Electrons at fillings 1/5, 3/8 and 4/5 of the lowest Landau level, near a stronger dielectric

Spin-polarized electrons on the infinite plane are confined to the lowest Landau level, with ν particles per flux quantum. Lengths are in magnetic lengths ℓ, and energies in e²/ℓ. A half-space with 3 times the host's permittivity begins at distance 2, which gives each unit charge an image −0.5. The pair potential is v(r) = 1/r − 0.5/√(r² + 16), with transform v̂(k) = 2π(1 − 0.5 exp(−4k))/k. We bound ε, the least interaction energy per particle less the uniform mean field, in this projected model.

Bounds are rounded outwards: lower ones and their terms down, and upper ones (the trial states' energies) up. Gaps and percentages come from the printed numbers.

The guiding centres Rⱼ have a structure factor s = ⟨|Σⱼ exp(ik·Rⱼ)|²⟩/N ≥ 0, averaged over angles and without the mean density's peak. Write x = k² and [f] = ∫s f exp(−x/2) dx. A particle has on average aₘ = 2ν − 2(−1)ᵐ + [Lₘ] ≥ 0 partners of relative angular momentum m, with Laguerre's Lₘ(x). The statistics make aₘ = 0 for even m. Pairs of holes can't be negative in number either, so aₘ ≥ 8 − 4/ν for odd m. With U = v̂/(4π), ε = ε₀ + [U]/2, where ε₀ = −½∫U exp(−x/2) dx = −0.567494, rounded down. Since s ≥ 0, any W ≤ U has [W] ≤ [U]. A certificate is a W whose moment the constraints bound from below. Interval arithmetic proves each inequality for all x > 0.

Those are the pair constraints. For three-fermion operators O, ⟨O†O + OO†⟩ ≥ 0 gives matrix conditions on the same unknowns. T2 is for a pair with odd m and a hole with angular momentum j about it, up to some m + j. Its diagonal is aₘ/4 + [ψ] ≥ 1, where ψ = 2(i!/(i + l)!) xˡ Lᵢ⁽ˡ⁾(x)² exp(−x/2), i = min(m, j) and l = |m − j|. T1 is for three particles, up to some total angular momentum, and starts with 3a₁ + a₃ ≥ 16 − 16/(3ν).

ν = 1/5.
W = 0.49L₀ + 0.105L₁ + 0.031L₂ + 0.009L₃ = 0.635 − 0.194x + 0.058x²/2 − 0.009x³/6 ≤ U

x | 0.5 | 1 | 1.8 | 4 | 7.6 | 10 | 15
U | 0.6862 | 0.4954 | 0.3718 | 0.2500 | 0.1814 | 0.1581 | 0.1291
W | 0.5451 | 0.4685 | 0.3710 | 0.2270 | 0.1772 | 0.0950 | −0.8125

So [W] = 0.814 − 1.27ν + 0.105a₁ + 0.009a₃, and ε ≥ −0.56750 + 0.28000 = −0.28750.

ν = 3/8.
W = 0.4439L₀ + 0.0755L₁ + 0.0184L₂ + 0.0042L₃ = 0.542 − 0.1249x + 0.031x²/2 − 0.0042x³/6 ≤ U

x | 0.5 | 1 | 2 | 2.7 | 4 | 8 | 15
U | 0.6862 | 0.4954 | 0.3529 | 0.3041 | 0.2500 | 0.1768 | 0.1291
W | 0.4833 | 0.4319 | 0.3486 | 0.3040 | 0.2456 | 0.1764 | −0.2065

So [W] ≥ 0.36616 + 0.0629a₁ + 0.0042(3a₁ + a₃ − 16/9), and ε ≥ −0.56750 + 0.18308 = −0.38442.

ν = 4/5. Use the first certificate again.

So [W] = 0.14 + 0.105(a₁ − 3) + 0.009(a₃ − 3), and ε ≥ −0.567494 + 0.070000 = −0.497494.

Upper bounds come from Hartree–Fock states. Uniform occupation gives νε₀, and each density wave adds its direct energy less its exchange.

State | ν = 1/5 | ν = 3/8 | ν = 4/5
uniform occupation | −0.1134 | −0.2128 | −0.45399
stripes | −0.2343 (period 5) | −0.3270 (period 4.2) | −0.48419 (period 5)
triangular Wigner crystal | −0.2658 | −0.3472 | −0.49209 (of holes)
triangular crystal of 2-particle bubbles | −0.1932 | −0.3209 | −0.47393 (of holes)

Optimized lower bounds follow, first from the pair constraints up to a given m, and last with one group of them left out.

Constraints | ν = 1/5 | ν = 3/8 | ν = 4/5 | Time
s ≥ 0 alone | −0.5675 | −0.5675 | −0.56750 | –
m ≤ 1 | −0.3148 | −0.3929 | −0.50431 | 0.07 s
m ≤ 3 | −0.2866 | −0.3870 | −0.49726 | 0.06 s
m ≤ 5 | −0.2801 | −0.3856 | −0.49565 | 0.06 s
m ≤ 7 | −0.2791 | −0.3856 | −0.49538 | 0.08 s
m ≤ 11 | −0.2790 | −0.3848 | −0.49537 | 0.09 s
m ≤ 15 | −0.2789 | −0.3848 | −0.49533 | 0.1 s
m ≤ 19 | −0.2787 | −0.3847 | −0.49530 | 0.2 s
pairs and T1 to 15 | −0.2787 | −0.3834 | −0.49530 | 0.3 s
pairs and T2 to 4 | −0.2787 | −0.3847 | −0.49530 | 0.2 s
pairs and T2 to 10 | −0.2784 | −0.3786 | −0.49521 | 0.4 s
pairs and T1 to 15 and T2 to 16 | −0.2774 | −0.3777 | −0.49496 | 0.8 s
m ≤ 19 without the statistics' zeros | −0.2789 | −0.3866 | −0.49533 | –
m ≤ 19 without aₘ ≥ 0 | −0.3610 | −0.4062 | −0.49530 | –
m ≤ 19 without hole pairs | – | – | −0.51587 | –

With gaps relative to the best trial state's gain over uniform occupation:
At ν = 1/5, −0.2774 ≤ ε ≤ −0.2658 (7.6%); T1 and T2 close 10% of the gap that pairs leave.
At ν = 3/8, −0.3777 ≤ ε ≤ −0.3472 (23%); T1 and T2 close 19% of the gap that pairs leave.
At ν = 4/5, −0.49496 ≤ ε ≤ −0.49209 (7.5%); T1 and T2 close 11% of the gap that pairs leave.

The first amplitudes at the relaxations' optima are uncertified, and 0 means under 0.0005.

m | 1 | 3 | 5 | 7
pseudopotential Vₘ | 0.339 | 0.187 | 0.137 | 0.112
ν = 1/5: aₘ with pair constraints | 0 | 0 | 0 | 0.83
with T1 and T2 | 0 | 0 | 0.33 | 1.15
in the best trial state | 0.01 | 0.17 | 0.71 | 1.38
ν = 3/8: aₘ with pair constraints | 0 | 1.37 | 4.63 | 0.57
with T1 and T2 | 0 | 2.41 | 2.15 | 1.11
in the best trial state | 0.46 | 1.80 | 2.13 | 1.34
ν = 4/5: aₘ with pair constraints | 3.00 | 3.00 | 3.00 | 3.21
with T1 and T2 | 3.00 | 3.00 | 3.08 | 3.29
in the best trial state | 3.00 | 3.04 | 3.18 | 3.35